An electron and a repulsive charge in a hard sphere with a square-planar field

In atomic units and without spin, H = ½p² + 1/r + 0.07(x⁴ − 6x²y² + y⁴) in the continuum ball r < 3, with ψ = 0 at its wall. Enclose E, the lowest level with L_z ≡ 0 mod 4, even parity in y and even parity in z. Levels are counted within that sector.

Bounds are rounded outwards (lower ones and floors down, upper ones up). Gaps come from the printed numbers.

Split off U = 0.07(x⁴ − 6x²y² + y⁴), which is at least −5.67 in the ball. The rest separates, and local energies bound its first levels:
level | orbital (m) | at least | with U = −5.67
1 | 1s | 1.279 | −4.391
2 | 3d (0) | 2.382 | −3.288
3 | 2s | 3.173 | −2.497
4 | 5g (0) | 4.197 | −1.473
5 | 5g (4) | 4.197 | −1.473
6 | 4d (0) | 5.267 | −0.403
7 | 3s | 6.067 | 0.397
8 | 7i (0) | 6.588 | 0.918
9 | 7i (4) | 6.588 | 0.918
10 | 6g (0) | 8.189 | 2.519
11 | 6g (4) | 8.189 | 2.519
12 | 5d (0) | 9.203 | 3.533

Try f = (3 − r)Y(0, 0), where Y(ℓ, m) are normalized spherical harmonics with Condon–Shortley signs, taken real and going as cos mφ.
  (x⁴ − 6x²y² + y⁴)Y(0, 0) = r⁴[(8√35/105)Y(4, 4)], and ⟨r⁴⟩ = 135/14.
With ⟨½p²⟩ = 5/9 and ⟨1/r⟩ = 5/6, E ≤ 5/9 + 5/6 ≤ 1.389, and the variance is 0.8920. Temple's bound E ≥ ⟨H⟩ − variance/(ρ − ⟨H⟩) needs a floor ρ under level 2 but above ⟨H⟩, and −3.288 is too low.

To raise it, replace U by sU − 5.67(1 − s), so that every level rises with s. A floor ρ for one level then stays valid at larger s. There, each negative root of (H − ρ)v = μ(H − ρ)²v in a basis gives a floor ρ + 1/μ for one of the levels below (Lehmann). With 100 polynomials, and each s chosen beforehand from their Ritz values:
s | floor used | new floors, from level 1 | seconds, given the matrices
0.15 | 3.533 for level 12 | −3.543, −2.442, −1.654, −0.667, −0.577, 0.449, 1.246, 1.697, 1.837, 3.331, 3.401 | 0.006
0.35 | 3.331 for level 10 | −2.419, −1.328, −0.552, 0.408, 0.615, 1.587, 2.373, 2.730, 3.057 | 0.006
0.4 | 3.057 for level 9 | −2.139, −1.052, −0.280, 0.677, 0.912, 1.872, 2.654, 2.986 | 0.005
0.45 | 2.986 for level 8 | −1.861, −0.778, −0.009, 0.946, 1.210, 2.157, 2.935 | 0.007
0.55 | 2.935 for level 7 | −1.305, −0.233, 0.531, 1.483, 1.803, 2.727 | 0.005
0.7 | 2.727 for level 6 | −0.477, 0.575, 1.335, 2.287, 2.680 | 0.005
0.75 | 2.680 for level 5 | −0.203, 0.842, 1.603, 2.553 | 0.005
0.9 | 2.553 for level 4 | 0.614, 1.634, 2.406 | 0.005
1 | 2.406 for level 3 | 1.152, 2.155 | 0.004
With ρ = 2.155 as the floor for level 2, the single function f gives E ≥ 1.3889 − 0.8920/0.7661 ≥ 0.2. Three orthogonal functions, each normalized, do better:
function | row of H | row of H² | coefficient
(3 − r)Y(0, 0) | 1.3889, −0.4410, 0.4779 | 2.8210, −3.0844, 2.8992 | 10
(3 − r)(r − 3/2)Y(0, 0) | −0.4410, 3.5000, 0.7225 | −3.0844, 19.2605, 6.4344 | 2
r⁴(3 − r)Y(4, 4) | 0.4779, 0.7225, 4.7667 | 2.8992, 6.4344, 36.9694 | −1
That mixture has ⟨H⟩ ≈ 127.5687/105 ≈ 1.2149, ⟨H²⟩ ≈ 189.0138/105 ≈ 1.8001 and variance 0.324, so 0.87 ≤ E ≤ 1.22.

Lehmann's lower bound is Temple's for the best mixture. Here it and Ritz's upper bound use polynomials in r, x, y and z that vanish at the wall, and Δ ≈ 1.00 is the distance to level 2.
degree | functions | Lehmann from 2.155 | Ritz | gap/Δ | seconds, given the matrices
1 | 1 | 0.2 | 1.4 | 1.2 | 0.004
2 | 2 | 0.63 | 1.31 | 0.68 | 0.003
3 | 4 | 1.01 | 1.29 | 0.28 | 0.004
4 | 6 | 1.08 | 1.28 | 0.20 | 0.003
5 | 10 | 1.119 | 1.171 | 0.052 | 0.003
7 | 20 | 1.142 | 1.158 | 0.016 | 0.004
9 | 35 | 1.1511 | 1.1535 | 0.0024 | 0.005
11 | 56 | 1.15182 | 1.15228 | 4.6e-4 | 0.006
14 | 100 | 1.152160 | 1.152199 | 3.9e-5 | 0.01
The first floor, −3.288, is below E itself.

The best function has ⟨x⁴ − 6x²y² + y⁴⟩ ≈ −4.54 (f has 0), and its largest weights are 0.9358 on Y(0, 0), 0.0497 on Y(4, 4), 0.0128 on Y(2, 0), 7.5e-4 on Y(4, 0) and 7.0e-4 on Y(8, 8) (uncertified).

Scaling the applied field:
factor | steps in s | level 2's floor before | after | lower | upper
0.1 | 1 | 1.815 | 2.380 | 1.27873 | 1.27874
0.3 | 2 | 0.681 | 2.364 | 1.27051 | 1.27052
0.7 | 7 | −1.587 | 2.276 | 1.22453 | 1.22455
1 | 9 | −3.288 | 2.155 | 1.15216 | 1.15220
At factor 1.3 no bound was found.